Is there a complete gap above band 2 of a tetragonal lattice with space group P4/m?

An atom in the infinite continuum has H = −∇² + V with

V = 1.5 (cos x cos z + cos y cos z) − 0.3 [cos(2x + y) + cos(x − 2y)].

The coordinates are the phases bᵢ·r of the cell's reciprocal basis, so ∇² = ∂x² + ∂y² + 0.75∂z², with energies in units of ħ²b₁²/2m. Reciprocal vectors G = (h, j, l) have integer entries, and |G|² = h² + j² + 0.75l². Bound Δ = min E₃(k) − max E₂(k), over the whole Brillouin zone of the primitive cell.

Bounds are rounded outwards (lower ones down, upper ones up), and squared distances are rounded up. Percentages and bounds on Δ come from the printed numbers, unless marked “before rounding” or “by slope”.

Term by term, V ≥ v = −(1.5×2 + 0.3×2) = −3.6.

Symmetry and time reversal leave 1/8 of the zone, a polyhedron with corners Γ = (0, 0, 0), Z = (0, 0, 1/2), M = (1/2, 1/2, 0), M′ = (1/2, −1/2, 0), A = (1/2, 1/2, 1/2) and A′ = (1/2, −1/2, 1/2), where |k|² ≤ 11/16. Plane waves up to a cutoff give upper bounds. On the rest H(k) ≥ d(G) = (|G| − |k|max)² − 3.6. If every d exceeds 0.7, subtracting Σ V|G⟩⟨G|V/(d − 0.7) over them (Schur) gives a lower matrix, whose levels below 0.7 are lower bounds at every k. Where a coarse search puts the edges, the two matrices give:

G² up to | waves | least d | E₂ at A | E₃ at M
3 | 29 | (√4 − 0.829)² − 3.6 ≈ −2.2 | ≤ −0.281, no lower bound | ≤ 0.387, no lower bound
5.75 | 81 | (√6.75 − 0.829)² − 3.6 ≈ −0.5 | ≤ −0.458, no lower bound | ≤ 0.259, no lower bound
9.75 | 147 | (√10 − 0.829)² − 3.6 ≈ 1.8 | [−0.500, −0.484] | [0.221, 0.251]
14.75 | 277 | (√15.75 − 0.829)² − 3.6 ≈ 6.3 | [−0.48820, −0.48777] | [0.24660, 0.24699]

With 277 waves, the symmetry points and corners show that Δ ≤ 0.247 + 0.489 = 0.736:

k | levels for V = 0 | lower bands, roughly | E₂ | E₃
Γ | 0, 3/4 (×2) | −0.74 | [−0.522, −0.521] | [0.540, 0.541]
Z | 3/16 (×2), 19/16 (×8) | −0.71 | [−0.559, −0.558] | [0.638, 0.640]
X = (1/2, 0, 0) | 1/4 (×2), 1 (×4) | −0.70 | [−0.530, −0.529] | [0.352, 0.354]
R = (1/2, 0, 1/2) | 7/16 (×4) | −0.69 | [−0.523, −0.522] | [0.297, 0.298]
M | 1/2 (×4) | −0.68 | [−0.492, −0.491] | [0.246, 0.247]
A | 11/16 (×8) | −0.67 | [−0.489, −0.487] | [0.362, 0.364]

In between, use that H(k) − |k|² is affine in k. Cut the domain into eight cells and freeze the two lowest states of each centre. Their top Ritz value is at least E₂ and convex in k, so the corners prove E₂ ≤ −0.265:

corners (worst 6 cells) | top Ritz value there
Γ, Z, (1/2, 0, 1/2), A′ | −0.342, −0.480, −0.428, −0.265
Γ, Z, A, (1/2, 0, 1/2) | −0.342, −0.480, −0.265, −0.428
Γ, (1/2, 0, 1/4), (1/2, 0, 1/2), A′ | −0.295, −0.490, −0.463, −0.300
Γ, (1/2, 0, 1/4), A, (1/2, 0, 1/2) | −0.295, −0.490, −0.300, −0.463
Γ, (1/2, 0, 1/4), M′, A′ | −0.295, −0.450, −0.375, −0.318
Γ, M, A, (1/2, 0, 1/4) | −0.295, −0.375, −0.318, −0.450

For E₃, cut the domain afresh, and in each cell add to the lower matrix a large multiple of the projector on the centre's two lowest states. That has rank two, so the least eigenvalue μ is still at most E₃. For any point c, μ − |k − c|² is concave in k, so its least value at the corners bounds the whole cell. With rounded entries this gives E₃ ≥ 0.090:

corners (worst 6 cells) | μ there | c | squared distance to c | least difference
Γ, (1/2, 0, 0), M′, (1/2, 0, 1/4) | 0.407, 0.334, 0.113, 0.302 | (0.4, −0.39, 0) | 0.313, 0.163, 0.023, 0.209 | 0.090
Γ, M, (1/2, 0, 0), (1/2, 0, 1/4) | 0.407, 0.113, 0.332, 0.301 | (0.4, 0.39, 0) | 0.313, 0.023, 0.163, 0.209 | 0.090
Γ, Z, (1/2, 0, 1/2), A′ | 0.389, 0.567, 0.224, 0.180 | (0.34, −0.29, 0.34) | 0.287, 0.219, 0.129, 0.089 | 0.091
Γ, Z, A, (1/2, 0, 1/2) | 0.389, 0.567, 0.181, 0.223 | (0.34, 0.29, 0.34) | 0.287, 0.219, 0.089, 0.129 | 0.092
Γ, (1/2, 0, 1/4), M′, A′ | 0.375, 0.303, 0.158, 0.262 | (0.36, −0.36, 0.11) | 0.269, 0.164, 0.049, 0.154 | 0.106
Γ, M, A, (1/2, 0, 1/4) | 0.375, 0.158, 0.262, 0.301 | (0.36, 0.36, 0.11) | 0.269, 0.049, 0.154, 0.164 | 0.106

Conversely, E₂ ≥ −0.4882 at A and E₃ ≤ 0.24699 at M, so Δ ≤ 0.73519. The slack is the distance to that, as a share of its size. Now bisect the worst cell repeatedly, each half keeping its parent's bound if that is better. Here the corner values and distances aren't rounded. For comparison, the last column uses only that √(E + 3.6) has slope at most 1 in k, with at least as many cells.

cells | max E₂ ≤ | min E₃ ≥ | Δ ≥ | slack | time | Δ ≥, by slope
3 + 3 | −0.105 | −0.187 | −0.082 | 111% | 0.2 s | −4.169
8 + 8 | −0.265 | 0.092 | 0.357 | 51% | 0.6 s | −2.744
40 + 40 | −0.403 | 0.212 | 0.615 | 16% | 3.0 s | −1.276
200 + 200 | −0.477 | 0.246 | 0.723 | 1.7% | 15 s | −0.371
800 + 200 | −0.4874 | 0.2466 | 0.7340 | 0.16% | 25 s | 0.080

So 0.7340 ≤ Δ ≤ 0.73519, and the gap is complete. Before rounding, the cutoff's uncertainty in the two levels behind the upper bound makes up 71% of this interval. Discarding the cells whose bounds rule them out puts the minimum within 0.07 of M′, up to symmetry.

The same proof at other depths gives:

V scaled by | max E₂ | min E₃ | Δ
0.25 | [0.560, 0.563] | [0.475, 0.486] | [−0.088, −0.074]
0.5 | [0.236, 0.240] | [0.439, 0.442] | [0.199, 0.206]
0.75 | [−0.135, −0.116] | [0.363, 0.364] | [0.479, 0.499]
1 | [−0.4882, −0.4874] | [0.2466, 0.24699] | [0.7340, 0.73519]

The gap opens between 0.25 and 0.5 times this depth.